Necessary and sufficient conditions for the well r e^(−r²) to bind

In the continuum in three dimensions, H = −∇² − g v(r) (ħ = 1, mass ½), with v(r) = r e^(−r²). For angular momenta ℓ = 0, 1, 2, 3, 5, 7 and 15, bound the coupling at which the first bound state appears.

Bounds and their coefficients are rounded outwards (lower bounds down, sufficient couplings up). The table of lower bounds and the errors come from the printed numbers.

With t = ln r and λ = ℓ + ½, a sector binds exactly when some w(t), which stands for √r times the radial function, has ∫(w′² + λ²w²) dt < g∫q w² dt, where q = r²v. Hölder's inequality and the sharp Sobolev inequality on the line then require g^p I(p) ≥ C(2λ)^(2p−1), with I(p) = ∫q^p dt and C = p^p Γ(p)²/((p − 1)^(p−1) Γ(2p)) (Glaser–Martin–Grosse–Thirring). p = 1 is Bargmann's condition.

I(1) = ∫ r²e^(−r²) dr = √π/4 ≈ 0.443113, so g ≥ 4.5135λ
I(5/4) = ∫ r^(11/4) e^(−5r²/4) dr ≈ 0.313733, so g ≥ 6.5180λ^(6/5)
I(3/2) = ∫ r^(7/2) e^(−3r²/2) dr ≈ 0.227508, so g ≥ 6.8525λ^(4/3)
I(2) = ∫ r⁵e^(−2r²) dr = 1/8 = 0.125, so g ≥ 6.5319λ^(3/2)
I(3) = ∫ r⁸e^(−3r²) dr = 35√3 √π/2592 ≈ 0.0414542, so g ≥ 5.5794λ^(5/3)
I(4) = ∫ r¹¹e^(−4r²) dr = 15/1024 ≈ 0.0146484, so g ≥ 4.9322λ^(7/4)
I(6) = ∫ r¹⁷e^(−6r²) dr = 35/17496 ≈ 0.00200046, so g ≥ 4.2031λ^(11/6)
p → ∞ is Hardy's bound. q peaks at r ≈ 1.22, where dq/dr = (3r² − 2r⁴)e^(−r²) vanishes, and q ≤ 0.40992 gives g ≥ 2.4395λ².

The resulting lower bounds on g are:
ℓ | p = 1 | 5/4 | 3/2 | 2 | 3 | 4 | 6 | ∞
0 | 2.25 | 2.837 | 2.71 | 2.30 | 1.75 | 1.46 | 1.17 | 0.609
1 | 6.77 | 10.6 | 11.76 | 11.99 | 10.9 | 10.0 | 8.83 | 5.48
2 | 11.2 | 19.5 | 23.2 | 25.81 | 25.69 | 24.5 | 22.5 | 15.2
3 | 15.7 | 29.3 | 36.4 | 42.7 | 45.01 | 44.1 | 41.7 | 29.8
5 | 24.8 | 50.4 | 66.5 | 84.2 | 95.6 | 97.42 | 95.6 | 73.7
7 | 33.8 | 73.1 | 100 | 134 | 160.3 | 167.6 | 168.98 | 137
15 | 69.9 | 174 | 264 | 398 | 537 | 597 | 639 | 586

Martin's s-wave condition is g² ∫v dr ∫r²v dr ≥ 1. Here ∫v dr = 1/2 = 0.5 and ∫r²v dr = 1/2 = 0.5, so g ≥ 1.99.

Any trial w gives a sufficient coupling, the left side's integral over the right's. Calogero's has a kink at r = R, and the Sobolev optimizers are smooth.
ℓ = 0: √min(r/R, R/r) with R = 1.1 gives 1/0.31900, or 3.14. √sech(ln(r/1.1)) gives (3π/8)/0.404047, or 2.916.
ℓ = 1: min(r/R, R/r)^(3/2) with R = 1.2 gives 3/0.19653, or 15.3. sech(3 ln(r/1.1)/2) gives 4/0.327633, or 12.209.
ℓ = 2: min(r/R, R/r)^(5/2) with R = 1.2 gives 5/0.13892, or 36.0. sech(5 ln(r/1.2)/2) gives (20/3)/0.251141, or 26.55.
ℓ = 3: min(r/R, R/r)^(7/2) with R = 1.2 gives 7/0.10619, or 66.0. sech²(7 ln(r/1.2)/4) gives (56/5)/0.246912, or 45.37.
ℓ = 5: min(r/R, R/r)^(11/2) with R = 1.2 gives 11/0.071254, or 154.4. sech³(11 ln(r/1.2)/6) gives (704/35)/0.205675, or 97.80.
ℓ = 7: min(r/R, R/r)^(15/2) with R = 1.2 gives 15/0.053271, or 282. sech⁵(3 ln(r/1.2)/2) gives (2560/77)/0.195417, or 170.14.
ℓ = 15: min(r/R, R/r)^(31/2) with R = 1.2 gives 31/0.026258, or 1181. sech⁸(31 ln(r/1.2)/16) gives (1015808/12155)/0.1280453, or 652.67.

A validated node count gives the true thresholds, and relative errors are measured from the middle of its interval. The table has them for the better upper bound and for the best finite p above. Its last columns share out the latter's loss, unless that is negligible, between the two inequalities, in the true state (uncertified).
ℓ | between | upper bound's error | p | its error | Hölder's share | Sobolev's
0 | 2.8534 and 2.8535 | 2.2% | 5/4 | 0.58% | 85% | 15%
1 | 12.1452 and 12.1453 | 0.52% | 2 | 1.3% | 74% | 26%
2 | 26.245 and 26.246 | 1.2% | 2 | 1.7% | 65% | 35%
3 | 45.183 and 45.184 | 0.41% | 3 | 0.38% | 76% | 24%
5 | 97.631 and 97.632 | 0.17% | 4 | 0.22% | 74% | 26%
7 | 169.556 and 169.557 | 0.34% | 6 | 0.34% | 58% | 42%
15 | 652.301 and 652.302 | 0.056% | 6 | 2.0% | 53% | 47%

Where the rounded working above lands on a short decimal, the bound is taken one unit further out, to allow for the digits not shown.